Rotating before bounding: the cluster model in a field on a triangle

Each site has a spin ½ with Pauli matrices X, Y, Z, and a string is a product of these. Enclose the lowest eigenvalue E₀ of
  (a) H = −X₁Z₂Z₃ − Z₁X₂Z₃ − Z₁Z₂X₃ − 2X₁ − 2X₂ − 2X₃
  (b) H = −4X₁Z₂Z₃ − 4Z₁X₂Z₃ − 4Z₁Z₂X₃ − 3X₁ − 3X₂ − 3X₃
  (c) H = −X₁Z₂Z₃ − Z₁X₂Z₃ − Z₁Z₂X₃ − X₁ − X₂ − X₃

Bounds, including intermediate ones, are rounded outwards (lower ones down, upper ones up). Percentages come from the rounded numbers as printed.

(a) A sum Σ aP of mutually anticommuting strings squares to Σ a², so it is at least −√(Σ a²). Splitting the terms into such groups,
  −2X₁ − Z₁Z₂X₃ ≥ −√(4 + 1) = −√5
  −2X₂ − X₁Z₂Z₃ ≥ −√(4 + 1) = −√5
  −2X₃ − Z₁X₂Z₃ ≥ −√(4 + 1) = −√5
and E₀ ≥ −3√5 ≥ −6.7083.

A unitary U = exp(iθG/2) keeps the spectrum but changes this bound, so G and θ can be chosen to improve it. A string P that anticommutes with G becomes U†PU = cP + i·sPG, where c = cos θ and s = sin θ. G = Y₁Z₂X₃ with c = 0.6, s = −0.8 sends
  −Z₁X₂Z₃ → −0.6Z₁X₂Z₃ + 0.8X₁Y₂Y₃, −Z₁Z₂X₃ → −0.6Z₁Z₂X₃ + 0.8X₁, −2X₁ → −1.2X₁ − 1.6Z₁Z₂X₃, −2X₂ → −1.2X₂ + 1.6Y₁Y₂X₃
and gives H′ = −X₁Z₂Z₃ − 0.6Z₁X₂Z₃ + 0.8X₁Y₂Y₃ − 2.2Z₁Z₂X₃ − 0.4X₁ − 1.2X₂ + 1.6Y₁Y₂X₃ − 2X₃.
G = Z₁X₂Y₃ with c = 0.6, s = −0.8 sends
  −X₁Z₂Z₃ → −0.6X₁Z₂Z₃ + 0.8Y₁Y₂X₃, −0.6Z₁X₂Z₃ → −0.36Z₁X₂Z₃ + 0.48X₃, −0.4X₁ → −0.24X₁ + 0.32Y₁X₂Y₃, 1.6Y₁Y₂X₃ → 0.96Y₁Y₂X₃ + 1.28X₁Z₂Z₃, −2X₃ → −1.2X₃ − 1.6Z₁X₂Z₃
and gives H″ = 0.68X₁Z₂Z₃ + 1.76Y₁Y₂X₃ − 1.96Z₁X₂Z₃ − 0.72X₃ + 0.8X₁Y₂Y₃ − 2.2Z₁Z₂X₃ − 0.24X₁ + 0.32Y₁X₂Y₃ − 1.2X₂.

Grouping again,
  −0.24X₁ + 1.76Y₁Y₂X₃ − 1.96Z₁X₂Z₃ ≥ −2.646
  −1.2X₂ − 2.2Z₁Z₂X₃ + 0.8X₁Y₂Y₃ ≥ −2.631
  −0.72X₃ + 0.68X₁Z₂Z₃ + 0.32Y₁X₂Y₃ ≥ −1.041
so E₀ ≥ −6.318.

For an upper bound, use the original H and take the state (unnormalized, with Z = 1 on ↑):
  3|↑↑↑⟩ + 2|↑↑↓⟩ + 2|↑↓↑⟩ + 2|↑↓↓⟩ + 2|↓↑↑⟩ + 2|↓↑↓⟩ + 2|↓↓↑⟩ + 3|↓↓↓⟩ on sites 1, 2 and 3, with ⟨X₁⟩ = ⟨X₂⟩ = ⟨X₃⟩ = 20/21, ⟨X₁Z₂Z₃⟩ = ⟨Z₁X₂Z₃⟩ = ⟨Z₁Z₂X₃⟩ = 4/21
This gives ⟨H⟩ = −4/21 − 4/21 − 4/21 − 2·(20/21) − 2·(20/21) − 2·(20/21) = −44/7 ≤ −6.2857.

Hence −6.318 ≤ E₀ ≤ −6.2857, a gap of 0.51% of the trial energy's depth below the spectrum's mean (at 0). Numerically (uncertified) E₀ ≈ −6.2915, so the lower bound has 82% of the slack.

(b) Grouping the terms,
  −3X₁ − 4Z₁Z₂X₃ ≥ −√(9 + 16) = −5
  −3X₂ − 4X₁Z₂Z₃ ≥ −√(9 + 16) = −5
  −3X₃ − 4Z₁X₂Z₃ ≥ −√(9 + 16) = −5
and E₀ ≥ −15.

G = Y₁Z₂X₃ with c = 0.6, s = 0.8 sends
  −4Z₁X₂Z₃ → −2.4Z₁X₂Z₃ − 3.2X₁Y₂Y₃, −4Z₁Z₂X₃ → −2.4Z₁Z₂X₃ − 3.2X₁, −3X₁ → −1.8X₁ + 2.4Z₁Z₂X₃, −3X₂ → −1.8X₂ − 2.4Y₁Y₂X₃
and gives H′ = −4X₁Z₂Z₃ − 2.4Z₁X₂Z₃ − 3.2X₁Y₂Y₃ − 5X₁ − 1.8X₂ − 2.4Y₁Y₂X₃ − 3X₃.
G = X₁Y₂Z₃ with c = 0.6, s = 0.8 sends
  −4X₁Z₂Z₃ → −2.4X₁Z₂Z₃ − 3.2X₂, −3.2X₁Y₂Y₃ → −1.92X₁Y₂Y₃ + 2.56X₃, −1.8X₂ → −1.08X₂ + 1.44X₁Z₂Z₃, −3X₃ → −1.8X₃ − 2.4X₁Y₂Y₃
and gives H″ = −0.96X₁Z₂Z₃ − 4.28X₂ − 2.4Z₁X₂Z₃ − 4.32X₁Y₂Y₃ + 0.76X₃ − 5X₁ − 2.4Y₁Y₂X₃.

Grouping again,
  −5X₁ − 2.4Y₁Y₂X₃ − 2.4Z₁X₂Z₃ ≥ −6.044
  −4.28X₂ − 4.32X₁Y₂Y₃ ≥ −6.082
  0.76X₃ − 0.96X₁Z₂Z₃ ≥ −1.225
so E₀ ≥ −13.351.

For an upper bound, use the original H and take the state:
  3|↑↑↑⟩ + 2|↑↑↓⟩ + 2|↑↓↑⟩ − 2|↑↓↓⟩ + 2|↓↑↑⟩ − 2|↓↑↓⟩ − 2|↓↓↑⟩ − 3|↓↓↓⟩ on sites 1, 2 and 3, with ⟨X₁⟩ = ⟨X₂⟩ = ⟨X₃⟩ = 4/21, ⟨X₁Z₂Z₃⟩ = ⟨Z₁X₂Z₃⟩ = ⟨Z₁Z₂X₃⟩ = 20/21
This gives ⟨H⟩ = −4·(20/21) − 4·(20/21) − 4·(20/21) − 3·(4/21) − 3·(4/21) − 3·(4/21) = −92/7 ≤ −13.1428.

Hence −13.351 ≤ E₀ ≤ −13.1428, a gap of 1.6% of the trial energy's depth below the spectrum's mean (at 0). Numerically E₀ ≈ −13.1655, so the lower bound has 89% of the slack.

(c) Grouping the terms,
  −X₁ − Z₁Z₂X₃ ≥ −√(1 + 1) = −√2
  −X₂ − X₁Z₂Z₃ ≥ −√(1 + 1) = −√2
  −X₃ − Z₁X₂Z₃ ≥ −√(1 + 1) = −√2
and E₀ ≥ −3√2 ≥ −4.2427.

G = Y₁Z₂X₃ with c = 0.6, s = −0.8 sends
  −Z₁X₂Z₃ → −0.6Z₁X₂Z₃ + 0.8X₁Y₂Y₃, −Z₁Z₂X₃ → −0.6Z₁Z₂X₃ + 0.8X₁, −X₁ → −0.6X₁ − 0.8Z₁Z₂X₃, −X₂ → −0.6X₂ + 0.8Y₁Y₂X₃
and gives H′ = −X₁Z₂Z₃ − 0.6Z₁X₂Z₃ + 0.8X₁Y₂Y₃ − 1.4Z₁Z₂X₃ + 0.2X₁ − 0.6X₂ + 0.8Y₁Y₂X₃ − X₃.
G = Z₁X₂Y₃ with c = 0.6, s = −0.8 sends
  −X₁Z₂Z₃ → −0.6X₁Z₂Z₃ + 0.8Y₁Y₂X₃, −0.6Z₁X₂Z₃ → −0.36Z₁X₂Z₃ + 0.48X₃, 0.2X₁ → 0.12X₁ − 0.16Y₁X₂Y₃, 0.8Y₁Y₂X₃ → 0.48Y₁Y₂X₃ + 0.64X₁Z₂Z₃, −X₃ → −0.6X₃ − 0.8Z₁X₂Z₃
and gives H″ = 0.04X₁Z₂Z₃ + 1.28Y₁Y₂X₃ − 1.16Z₁X₂Z₃ − 0.12X₃ + 0.8X₁Y₂Y₃ − 1.4Z₁Z₂X₃ + 0.12X₁ − 0.16Y₁X₂Y₃ − 0.6X₂.

Grouping again,
  0.12X₁ + 1.28Y₁Y₂X₃ − 1.16Z₁X₂Z₃ ≥ −1.732
  −0.6X₂ − 1.4Z₁Z₂X₃ + 0.8X₁Y₂Y₃ ≥ −1.721
  −0.12X₃ + 0.04X₁Z₂Z₃ − 0.16Y₁X₂Y₃ ≥ −0.204
so E₀ ≥ −3.657.

For an upper bound, use the original H and take the state:
  5|↑↑↑⟩ + 3|↑↑↓⟩ + 3|↑↓↑⟩ + 3|↓↑↑⟩ on sites 1, 2 and 3, with ⟨X₁⟩ = ⟨X₂⟩ = ⟨X₃⟩ = ⟨X₁Z₂Z₃⟩ = ⟨Z₁X₂Z₃⟩ = ⟨Z₁Z₂X₃⟩ = 15/26
This gives ⟨H⟩ = −15/26 − 15/26 − 15/26 − 15/26 − 15/26 − 15/26 = −45/13 ≤ −3.4615.

Hence −3.657 ≤ E₀ ≤ −3.4615, a gap of 5.6% of the trial energy's depth below the spectrum's mean (at 0). Numerically E₀ ≈ −3.4641, so the lower bound has 99% of the slack.